An interlayer exciton in a magnetic field

The carriers' planes are d = 1 apart, so v = 1/√(r² + 1). In excitonic units the relative motion in the continuum plane has H = −½∇² + V, with V = −v + 0.0003125r² for equal masses and zero pseudomomentum in a field B = 0.05. Enclose E, the lowest level with angular momentum m = 3.

Bounds are rounded outwards (lower ones down, upper ones up), and coefficients so as to lower each tangent and raise the parabola. Gaps and percentages come from the printed numbers.

On radial functions, with measure r dr, H = −½(d²/dr² + (1/r)d/dr) + 4.5/r² + V. Near 0, v ≈ 1 − 0.5r², and far out v ≈ 1/r − 0.5/r³. Since V ≥ −1/r, the Coulomb level with no nodes, n = 7/2, gives E ≥ −1²/(2·3.5²) = −2/49. V is convex in 1/r, so it lies above its tangent at r = 8.6, 0.0677 − 1.378/r. Hence E ≥ 0.0677 − 1.378²/(2·3.5²) ≥ −0.0099. V is concave in r², so it lies below the parabola −0.1487 + 0.0008051r² that touches at r = 10. Its frequency is ω = √0.0016102, so E ≤ −0.1487 + 4ω ≤ 0.0119.

The positive function ψ = r³ (r + 52)^(57.2) exp(−1.34r) has
  Hψ/ψ = V − 0.8978 + 0.84/r + 80.498/(r + 52) − 1607.32/(r + 52)².
Interval arithmetic shows that this exceeds −0.0021 everywhere, so by Barta's theorem E does too.
Some values, each from the unrounded v:
r | r·v | V | tangent | parabola | Hψ/ψ
0.3 | 0.287 | −0.958 | −4.53 | −0.149 | 1.90
0.9 | 0.669 | −0.743 | −1.46 | −0.148 | 0.240
2 | 0.894 | −0.446 | −0.621 | −0.145 | 0.0157
5 | 0.981 | −0.188 | −0.208 | −0.129 | −5.70e-4
7 | 0.990 | −0.126 | −0.129 | −0.109 | −0.00128
9 | 0.994 | −0.0851 | −0.0854 | −0.0835 | −0.00191
10 | 0.995 | −0.0683 | −0.0701 | −0.0682 | −0.00184
20 | 0.999 | 0.0751 | −0.00120 | 0.173 | 0.0272
50 | 1.00 | 0.761 | 0.0401 | 1.86 | 0.515

Temple's E ≥ ⟨H⟩ − variance/(ρ − ⟨H⟩) needs a floor ρ under all but one level of m = 3. The tangent at r = 11, with n = 9/2, gives 0.1126 − 1.82²/(2·4.5²) ≥ 0.0308. That is used as ρ. The trial φ = r³ (1 + 0.5r)exp(−0.5r) has Hφ = r³ (1 − 0.0625r)exp(−0.5r) + Vφ, so ⟨H⟩ ≈ 0.0833 − 0.1152 + 0.0321 = 0.0002, the first term being kinetic, with variance 7.80e-5. Subtracting 7.80e-5/0.0306 gives E ≥ −0.0024.

Lehmann's and Ritz's bounds from r³ (1 + αr)exp(−αr), with a geometric sequence of α chosen afresh in each row. The moments (uncertified) are Ritz's, and the variance is that of the mixture with the highest Temple bound. Gaps are relative to the last ⟨v⟩.
functions | first α | ratio | ⟨r⟩ | ⟨v⟩ | variance | lower | upper | gap/⟨v⟩ | seconds, given the α
1 | 0.5 | – | 9.63 | 0.115 | 7.8e-5 | −0.0024 | 0.0002 | 0.022 | 0.004
2 | 0.39 | 1.2 | 9.33 | 0.118 | 2.5e-5 | −0.00121 | −0.00043 | 0.0067 | 0.005
3 | 0.39 | 1.3 | 9.33 | 0.117 | 1.8e-5 | −0.00106 | −0.00051 | 0.0047 | 0.006
5 | 0.5 | 1.2 | 9.32 | 0.117 | 2.5e-6 | −0.000649 | −0.000574 | 6.4e-4 | 0.008
8 | 0.4 | 1.2 | 9.32 | 0.117 | 7.1e-8 | −0.0005825 | −0.0005801 | 2.1e-5 | 0.01
12 | 0.3 | 1.2 | 9.32 | 0.117 | 2.7e-8 | −0.00058120 | −0.00058037 | 7.1e-6 | 0.02
17 | 0.2 | 1.2 | 9.32 | 0.117 | 1.3e-9 | −0.000580453 | −0.000580411 | 3.6e-7 | 0.02

So −0.000580453 ≤ E ≤ −0.000580411. Half of the variance comes from r < 17 with one function, and from r < 15 with 17. Relative to ⟨v⟩, the earlier lower bounds fall short of the best upper one by 34% (Coulomb), 8.0% (tangent) and 1.3% (Barta).

Varying d:
d | tangent | parabola | lower | upper
0.35 | −0.0105 | 0.0114 | −0.00162 | −0.00161
0.7 | −0.0102 | 0.0116 | −0.00118 | −0.00117
1 | −0.0099 | 0.0119 | −0.00059 | −0.00058
1.4 | −0.0092 | 0.0124 | 0.00045 | 0.00047
2.8 | −0.0054 | 0.015 | 0.00558 | 0.00559